Stark shift of chloro(methyl)germane at 3 kV/cm

Treat chloro(methyl)germane (SMILES [CH3][GeH2][Cl]) as a rigid rotor with principal axes a, b and c, ignoring nuclear spin. Its calculated dipole (B3LYP/def2-SVPD) is 2.59 D along the a axis and 0.04 D along the b axis. With no angular momentum about the field, a state is a function of the field's direction n = (x, y, z) in the frame (a, b, c). In GHz, with its rounded rotational constants, a coupling of 0.5034 per D·kV/cm and L = −i n×∇ on the unit sphere,

H = 10.9 L_x² + 3.24 L_y² + 2.63 L_z² − 3.91x − 0.06y.

Bound its lowest eigenvalue E, and how well 3 kV/cm orients the dipole. All claims are about this model, not about experiment.

Bounds, including derived ones and any figure marked "at least", are rounded outwards (lower ones down, upper ones up), and the field term's minimum is rounded down. Gaps and percentages come from the printed bounds.

The field term alone gives E ≥ −3.91047. To use the kinetic energy, take Barta's bound E ≥ min Hψ/ψ with ψ = exp(k·n). The linear part of this local energy is (5.87k_x − 3.91)x + (13.53k_y − 0.06)y, when k_z = 0, and the rest is −10.9(n×k)_x² − 3.24(n×k)_y² − 2.63(n×k)_z². Cancelling the linear part, with k ≈ (0.666, 0.00443, 0), proves E ≥ −1.438. The better choice k = (0.53, 0.004, 0) has

Hψ/ψ ≈ −0.7989x − 0.0059y − 4×10⁻⁵ x² + 0.0112xy − 0.7388y² − 0.9103z².

Add 0.911(x² + y² + z² − 1), which is zero, and complete the squares:

0.911(x + 0.006121y − 0.4385)² + 0.1722(y − 0.002875)² + 0.0007096z² − 1.0862.

Done in exact fractions, this gives E ≥ −1.087.

From above, k = (0.6, 0, 0) has |⟨n⟩| = coth 2|k| − 1/(2|k|) = 0.366204, with |k| = 0.600000, and energy (0.366204/0.600000)(2.935·0.6² + 6.765·0² − 3.91·0.6 − 0.06·0). Hence E ≤ −0.7869.

For a convergent ladder, keep the spherical harmonics up to J, and within the rest replace the field term by its minimum, about −3.91047. That lowers H and leaves only shell J + 1 coupled; higher shells lie above 2.63(J + 2)(J + 3) − 3.91047. At J = 0 the coupled levels solve E = −3.91²/[3(1.960 − E)] − 0.06²/[3(9.620 − E)], the rest of shell 1 lies at 10.230, and the bound is the least of all these.

J | lower | Ritz (upper) | gap/|E| | time
0 | −1.5 | 0 | 189% | 5 ms
1 | −0.799 | −0.767 | 4.0% | 4 ms
2 | −0.79161 | −0.79144 | 0.021% | 5 ms
3 | −0.79158924 | −0.79158894 | 3.8×10⁻⁵% | 6 ms
4 | −0.79158922 | −0.79158921 | 1.3×10⁻⁶% | 6 ms

So the exponentials miss E by 37% from below and 0.59% from above, and the ladder passes them at J = 1 and J = 2. Second-order perturbation theory, −(3.91²/5.87 + 0.06²/13.53)/3 = −0.8682, is too low by at least 0.076. Harmonic libration about the field, with quanta 4.535 and 5.035, gives half their sum less 3.91047, or 0.8745, too high by at least 1.6. Taken alone, the dipole along a gives [−0.79152, −0.79151] and the dipole along b gives [−8.8692×10⁻⁵, −8.8691×10⁻⁵]; their sum is too low by at least 9.4×10⁻⁶.

E is concave in the field, and its slope against the relative field is −√(3.91² + 0.06²)⟨cos⟩, for the angle between dipole and field. At 2.97 and 3.03 kV/cm it is at least −0.77708 and −0.80622, against at most −0.79158 midway. So (−0.77708 + 0.79158)/0.01 ≤ √(3.91² + 0.06²)⟨cos⟩ ≤ (−0.79158 + 0.80622)/0.01, and for chloro(methyl)germane ⟨cos⟩ lies in [0.3708, 0.3744]. The last Ritz state has ⟨n⟩ = (0.373, 0.003, 0), uncertified, for a dipole along (1, 0.015, 0). The next eigenvalue of this H, 5.87 above E without a field, lies in [6.311285, 6.311286] by the last row's matrices, which is 7.10287 to 7.10288 above it.

Gaps and ratios use the printed bounds unless stated. Intermediate decimals and uncertified values are each rounded from full precision, but the libration estimate uses the printed ones. The comparisons with E use the table's best bounds, which are tighter than the worked exponentials'.